Counting the levels of a potential that changes its power

In the continuum in three dimensions, H = −∇² + V(r) (ħ = 1, mass ½), with V(r) = 4r√(1 + r²). For E = 40, 30 and 20, limit the number N(ℓ) of levels below E with angular momentum ℓ, and the total Σ(2ℓ + 1)N(ℓ).

Limits and their constants are rounded outwards to the digits shown (lower ones down, upper ones up), before being turned into whole counts. The tables' limits and the percentages come from the printed numbers.

In t = ln r, N(ℓ) counts the levels of −d²/dt² − q below −λ², where λ = ℓ + ½ and q = r²(E − V). At E = 40, q = 40r² − 4r³√(1 + r²), which peaks at r ≈ 2.2 and vanishes at 3.08. As q ≤ 90.71 ≤ 10.5², only ℓ ≤ 9 can count (Hardy). Each nodal interval needs its own share of ∫q₊^p dt, where q₊ = max(q, 0) (Bargmann for p = 1, otherwise Glaser–Martin–Grosse–Thirring):
∫q₊ dt ≈ 91.047, times 1/2, gives N ≤ 45.53/λ
∫q₊² dt ≈ 5501.1, times 3/16, gives N ≤ 1032/λ³
∫q₊⁴ dt ≈ 3.1020×10⁷, times 945/8192, gives N ≤ 3579000/λ⁷
∫√q₊ dt ≈ 15.028, times 2/π, gives N ≤ 9.57, as V is monotonic (Calogero–Cohn)
Solvable wells in t, with y ∝ r^b, give both limits. Morse's c + A(2y − y²) has ⌈(√A − √(λ² − c))/|b| − ½⌉ levels. A negative count means none. Interval arithmetic proves:
(a) Aimed at ℓ = 6, y = (r/2.2)² allows q ≥ −7.24 + 97(2y − y²), so N ≥ ⌈4.424 − √(λ² + 7.24)/2⌉.
(b) Aimed at ℓ = 0, y = (r/2.1)² allows q ≥ 84(2y − y²), so N ≥ ⌈4.082 − λ/2⌉.
(c) Aimed at ℓ = 6, y = (r/2.2)² allows q ≤ 1.46 + 90(2y − y²), so N ≤ ⌈4.244 − √(λ² − 1.46)/2⌉ for λ² > 1.46.
(d) Aimed at ℓ = 0, y = (r/2.3)² allows q ≤ 110(2y − y²), so N ≤ ⌈4.745 − λ/2⌉.
The table has the three integral limits that depend on λ, which are to be rounded down, and the lettered ones, which are to be rounded up. Then come the range that all the limits prove, Calogero and Cohn's included, and the true N from a validated node count.
ℓ | p=1 | p=2 | p=4 | (a) | (b) | (c) | (d) | proved | N
0 | 91.1 | 8260 | 459000000 | 3.05 | 3.83 | none | 4.50 | 4–5 | 5
1 | 30.4 | 306 | 210000 | 2.88 | 3.33 | 3.80 | 3.995 | 4 | 4
2 | 18.3 | 66.1 | 5870 | 2.58 | 2.83 | 3.15 | 3.50 | 3–4 | 4
3 | 13.1 | 24.1 | 557 | 2.21 | 2.33 | 2.61 | 2.995 | 3 | 3
4 | 10.2 | 11.4 | 95.8 | 1.80 | 1.83 | 2.08 | 2.50 | 2–3 | 3
5 | 8.28 | 6.21 | 23.6 | 1.36 | 1.33 | 1.57 | 1.995 | 2 | 2
6 | 7.01 | 3.76 | 7.31 | 0.90 | 0.83 | 1.06 | 1.50 | 1–2 | 2
7 | 6.08 | 2.45 | 2.69 | 0.43 | 0.33 | 0.55 | 0.995 | 1 | 1
8 | 5.36 | 1.69 | 1.12 | −0.04 | −0.17 | 0.04 | 0.50 | 0–1 | 1
9 | 4.80 | 1.21 | 0.52 | −0.52 | −0.67 | −0.46 | −0.005 | 0 | 0
The total, 165, is bracketed by 4 + 12 + 15 + 21 + 18 + 22 + 13 + 15 = 120 and 5 + 12 + 20 + 21 + 27 + 22 + 26 + 15 + 17 = 165. For ℓ ≤ 9, Bargmann alone allows 882, and all the integrals 377. Numerically, as λ rises from ½, N drops at λ ≈ 0.57, 2.55, 4.54, 6.53 and 8.53. These have Σλ ≈ 22.72 and Σλ³ ≈ 1009, which are 50% and 98% of their Lieb–Thirring limits, 45.53 and 1032.

At E = 30, q = 30r² − 4r³√(1 + r²), which peaks at r ≈ 1.9 and vanishes at 2.65. As q ≤ 49.44 ≤ 7.5², only ℓ ≤ 6 can count. The integrals are about 49.725, 1637.3, 2742400 and 11.117, so N ≤ 24.87/λ, 307.0/λ³, 316400/λ⁷ and 7.08.
(a) Aimed at ℓ = 0, y = (r/1.8)² allows q ≥ 46(2y − y²), so N ≥ ⌈2.891 − λ/2⌉.
(b) Aimed at ℓ = 0, y = (r/1.9)² allows q ≤ 0.03 + 52(2y − y²), so N ≤ ⌈3.106 − √(λ² − 0.03)/2⌉.
ℓ | p=1 | p=2 | p=4 | (a) | (b) | proved | N
0 | 49.8 | 2460 | 40500000 | 2.64 | 2.88 | 3 | 3
1 | 16.6 | 90.97 | 18600 | 2.14 | 2.37 | 3 | 3
2 | 9.95 | 19.7 | 519 | 1.64 | 1.86 | 2 | 2
3 | 7.11 | 7.17 | 49.2 | 1.14 | 1.36 | 2 | 2
4 | 5.53 | 3.37 | 8.47 | 0.64 | 0.86 | 1 | 1
5 | 4.53 | 1.85 | 2.08 | 0.14 | 0.36 | 1 | 1
6 | 3.83 | 1.12 | 0.65 | −0.36 | −0.14 | 0 | 0
The total is exactly 3 + 9 + 10 + 14 + 9 + 11 = 56.

At E = 20, q = 20r² − 4r³√(1 + r²), which peaks at r ≈ 1.5 and vanishes at 2.13. As q ≤ 20.67 ≤ 5.5², only ℓ ≤ 4 can count. The integrals are about 20.874, 287.19, 84002 and 7.2175, so N ≤ 10.44/λ, 53.85/λ³, 9691/λ⁷ and 4.60.
(a) Aimed at ℓ = 0, y = (r/1.5)² allows q ≥ −0.34 + 21(2y − y²), so N ≥ ⌈1.791 − √(λ² + 0.34)/2⌉.
(b) Aimed at ℓ = 3, y = (r/1.5)² allows q ≤ 0.67 + 20(2y − y²), so N ≤ ⌈1.737 − √(λ² − 0.67)/2⌉ for λ² > 0.67.
(c) Aimed at ℓ = 0, y = (r/1.6)² allows q ≤ 0.03 + 24(2y − y²), so N ≤ ⌈1.950 − √(λ² − 0.03)/2⌉.
ℓ | p=1 | p=2 | p=4 | (a) | (b) | (c) | proved | N
0 | 20.9 | 431 | 1250000 | 1.40 | none | 1.72 | 2 | 2
1 | 6.96 | 15.96 | 568 | 0.98 | 1.11 | 1.21 | 1–2 | 2
2 | 4.18 | 3.45 | 15.9 | 0.50 | 0.56 | 0.71 | 1 | 1
3 | 2.99 | 1.26 | 1.51 | 0.01 | 0.04 | 0.21 | 1 | 1
4 | 2.32 | 0.60 | 0.26 | −0.48 | −0.47 | −0.29 | 0 | 0
The total, 20, is bracketed by 2 + 3 + 5 + 7 = 17 and 2 + 6 + 5 + 7 = 20.